Bose–Hubbard model on the comb at filling 3/2

Each site of the infinite comb (a backbone of A sites, each with one B site hanging from it) holds any number of bosons, n = b†b. An A site (1/2 of all) has 2 backbone bonds and 1 tooth bond, and a B site has 1 tooth bond.
H = −Σ_backbone K_ij − 2 Σ_tooth K_ij + Σ u_i, with K_ij = b_i†b_j + h.c. and u = (3/2)n(n − 1), to which B sites add 2n.
Bound e, the lowest energy per site at mean density ⟨n⟩ = 3/2.

Bounds and percentage ranges are rounded outwards (lower ends down, upper ends up). Gaps and other percentages come from the printed numbers.

Anderson's bound writes H as a sum of overlapping cluster Hamiltonians h, each at least its lowest level. A chemical potential handles the density: replacing u by v = u − n shifts e by −1.5. Each h conserves N = Σ n, so small N can be diagonalized (levels at or near the minimum are rounded down, to certified floors). For the tail of large N, h is bounded by a sum of one-site floors, since ±K_ij ≤ n_i + n_j.
A backbone bond has h = −K₁₂ + ¼(v₁ + v₂). On |2, 1⟩, |3, 0⟩ (symmetrized) it is [−2, −√3; −√3, 3/2]. For N = 0…6 the lowest levels are 0, −1.25, −2.16, −2.712, −2.9021, −2.726, −2.183. For whole n the floor is 0.375n² − 1.625n ≥ n − 4.5 on each end, so h ≥ N − 9, which is at least −2 from N = 7 on.
A tooth bond, from A to B, has h = −2K₁₂ + ½v₁ + v₂. On |0, 3⟩, |1, 2⟩, |2, 1⟩, |3, 0⟩ it is [12, −2√3, 0, 0; −2√3, 9/2, −4, 0; 0, −4, 3/2, −2√3; 0, 0, −2√3, 3]. For N = 0…4 the lowest levels are 0, −1.886, −2.881, −2.9348, −2.02. For whole n the floor is 0.75n² − 3.25n ≥ 2n − 9 on A and 1.5n² − 2.5n ≥ 2n − 3 on B, so h ≥ 2N − 12, which is at least −2 from N = 5 on.
So e ≥ 1.5 + 1/2 × (−2.9021) + 1/2 × (−2.9348) ≥ −1.419.

For the star of bonds around an A site, let h be 0.82u − 1.51n at the centre, plus the mean of 0.18u + 0.14n − K over its 2 backbone neighbours, plus u − 1.37n − 2K for its tooth neighbour. For N = 0…9 the lowest levels are 0, −2.836, −4.481, −5.34, −5.86, −6.177, −6.3278, −6.3274, −6.184, −5.904, and none is below −5.489 from there to N = 14. For whole n the floor is 1.23n² − 5.74n ≥ 1.2n − 9.75 on the centre, 0.135n² − 0.565n ≥ 1.2n − 5.74 on each of 2 tips and 1.5n² − 2.87n ≥ 1.2n − 2.57 on one tip, so h ≥ 1.2N − 23.8, which is at least −5.8 from N = 15 on. The stars add up to H with u replaced by u − 1.37n, so e ≥ 2.055 + 1/2 × (−6.3278) ≥ −1.109.

Trial states bound e from above. The best Gutzwiller product of one-site states that was found has probabilities P(0), P(1), … ≈ 0.045, 0.277, 0.409, 0.214, 0.049, 0.006, <0.001, … with |⟨b⟩| = 1.35 on A, and 0.241, 0.515, 0.213, 0.029, 0.002, <0.001, … with |⟨b⟩| = 0.97 on B. From its unrounded amplitudes, on-site energy 3.615 and hopping −4.428 give e ≤ −0.813. Products of clusters of 2 sites, holding all the tooth bonds, give −0.916. Matrix-product states of bond dimension 2, 4, 8 and 12 give −0.962, −0.990, −0.992 and −0.992.

In the table, a cluster's bonds first have equal weights within a class, each with its share of its ends. Then each u, n and bond gets its own weight. The chemical potential is optimized for every entry. Sectors up to the listed N (lower for a row's smaller clusters) are certified one by one, on symmetric states, which hold the lowest level by Perron–Frobenius. A double star is a bond and every bond that touches it. Gaps from the reweighted bounds to −0.992 are relative to T = 4.47, the size of the hopping energy in the matrix-product state.
clusters | sites | N ≤ | states in the largest sector | e ≥ (equal) | e ≥ (reweighted) | gap | seconds
bonds | 2, 2 | 24 | 25 | −1.418 | −1.383 | 8.7% | 0.3
stars | 4 | 14 | 372 | −1.116 | −1.109 | 2.6% | 0.5
sections 2 sites long | 4 | 14 | 344 | −1.149 | −1.149 | 3.5% | 0.3
sections 3 sites long | 6 | 21 | 33176 | −1.076 | −1.066 | 1.7% | 10
double stars | 6, 4 | 26 | 85008 | −1.089 | −1.053 | 1.4% | 45

Once averaged over the lattice's symmetries, a state has the same ⟨n⟩, ⟨u⟩ and ⟨K⟩ throughout each class, and reweighting exploits that. The optimum of the equally weighted double stars has these uncertified averages (leaving out a cluster whose bonds' best weights are nearly 0, where any missing share lies):
part | averages | its best share of the class's u or K
α: 2 A sites of degree 3 | ⟨n⟩ = 1.94, ⟨u⟩ = 3.88 | 0.93
β: 2 A sites of degree 1 | ⟨n⟩ = 2.02, ⟨u⟩ = 4.12 | 0.06
γ: 2 B sites of degree 1 | ⟨n⟩ = 1.05, ⟨u⟩ = 2.93 | 1.00
1 backbone bond α–α | ⟨K⟩ = 3.37 | 0.58
2 backbone bonds α–β | ⟨K⟩ = 3.66 | 0.41
2 tooth bonds α–γ | ⟨K⟩ = 2.71 | 1.00
After reweighting, ⟨u⟩ = 4.02 on A sites, ⟨u⟩ = 2.89 on B sites, ⟨K⟩ = 3.59 on backbone bonds and ⟨K⟩ = 2.71 on tooth bonds. Leaving the weights of n, of u or of the bonds unoptimized gives −1.072, −1.078 or −1.083. With all weights free, also making equivalent sites agree on every P(n) up to n = 5 gives −1.052. Thus −1.052 ≤ e ≤ −0.992, and the Gutzwiller bound is too high by 4.0% to 5.4% of T.

With the hopping scaled by s, using reweighted stars:
s | e ≥ | Gutzwiller e ≤ | its largest |⟨b⟩|
1/4 | 2.031 | 2.188 | 1.13
1/2 | 1.081 | 1.301 | 1.26
3/4 | 0.010 | 0.275 | 1.32
5/4 | −2.255 | −1.934 | 1.37
3/2 | −3.416 | −3.076 | 1.38
2 | −5.765 | −5.397 | 1.40
As e is concave in s, the true hopping energy at s = 1 is at least (−5.765 + 0.992)/1 = −4.773 and at most (−0.992 − 1.081)/0.5 = −4.146.